A one-dimensional cluster ABC with contact forces

The real line holds one particle A of mass 1, one particle B of mass 2 and one particle C of mass 3. H = Σpᵢ²/2mᵢ + Σgᵢⱼδ(xᵢ − xⱼ) over three pairs (ħ = 1), where g(AB) = −1, g(AC) = −2 and g(BC) = 1. Is ABC stable, and where is the bottom E of its spectrum?

Decimal bounds, including those on the margin of stability, are rounded outwards (lower ones down, upper ones up). Percentages come from the printed bounds.

A pair of reduced mass μ has the cusp exp(−κ|x|), with κ = −μg: κ(AB) = 1 × 2/3 = 2/3, κ(AC) = 2 × 3/4 = 3/2 and κ(BC) = −1 × 6/5 = −6/5. So AB is bound at −½ × 2/3 × 1 = −1/3 and AC is bound at −½ × 3/2 × 2 = −3/2.

Hall–Post: the internal kinetic energy is the sum of the pairs' relative ones with weights (mᵢ + mⱼ)/6, and each weight divides that pair's energy. Dropping the BC repulsion leaves E ≥ −(1/3)/(1/2) − (3/2)/(2/3) = −35/12 ≥ −2.9167.

Barta: E is at least the least Hψ/ψ of any positive ψ. The product ψ of the three cusps cancels every δ, and decays in each gap at the rate a = Σκ of the pairs spanning it. With vᵢ = −∂ᵢ ln ψ/mᵢ, the three orderings up to reflection have
ordering | a | v | Hψ/ψ = −Σ½mv²
ABC | 13/6, 3/10 | −13/6, 14/15, 1/10 | −169/72 − 196/225 − 3/200 = −97/30
ACB | 13/6, −8/15 | −13/6, 9/10, −4/15 | −169/72 − 243/200 − 16/225 = −109/30
BAC | −8/15, 3/10 | 4/15, −5/6, 1/10 | −16/225 − 25/72 − 3/200 = −13/30
The least value, in ACB, proves E ≥ −109/30 ≥ −3.6334. The rate between B and AC is −8/15, so ψ is not normalizable and is no trial state.

The v need not be a gradient. Squaring ∂ᵢ + mᵢvᵢ proves E ≥ −max Σ½mv² whenever the separation speeds of two neighbours, before and after their exchange, add up to at least −2g: 2 for AB, 4 for AC and −2 for BC. The optimum rounds to this, with v reversed and negated in mirror images.
ordering | v | Σ½mv²
ABC | −1.57, 0.78, 0 | 1.84085
ACB | −1.67, 0.55, 0 | 1.8482
BAC | −0.66, −1.01, 0.77 | 1.835
In ACB, for instance, AC has 2.22 + 1.78 = 4 with CAB and CB has −0.55 − 0.78 = −1.33 with ABC. Hence E ≥ −1.8482.

For an upper bound, let the rate in a gap depend freely on the two groups that it separates: a = 1.5 for A–BC, 0.01 for B–AC and 1.5 for C–AB.
ordering | probability, rounded to sum to 1 | v | Σ½mv² | contacts Σga
ABC | 0.0034 | −1.5, 0, 0.5 | 1.500 | −1.5 + 1.5 = 0
ACB | 0.4983 | −1.5, 149/300, 0.005 | 1.495 | −3 + 0.01 = −2.99
BAC | 0.4983 | −0.005, −1.49, 0.5 | 1.485 | −0.01 − 3 = −3.01
The unrounded entries give E ≤ −1.4999, and sums of 3, 8 and 24 such functions give −1.5044, −1.5472 and −1.5506 (0.70 s).

Against E ≤ −1.5506, relative gaps are 88% for Hall–Post, 134% for Barta and 19% for the unrounded v, whose bound is −1.8422 (8 ms). Dropping the BC repulsion lowers that to −2.042. Uncertified, the optimum's multipliers (and the trial state) give probability 0.309 (0.466) to BAC, 0.432 (0.440) to ACB and 0.259 (0.094) to ABC, while ⟨δ⟩ is 0.81 (0.35) for AB, 1.44 (1.46) for AC and under 0.01 (0.17) for BC.

Thresholds are −3/2 for B + AC, −1/3 for C + AB and 0 for A + BC. So ABC is stable, by at least 0.0506 and at most 0.3422, against B + AC.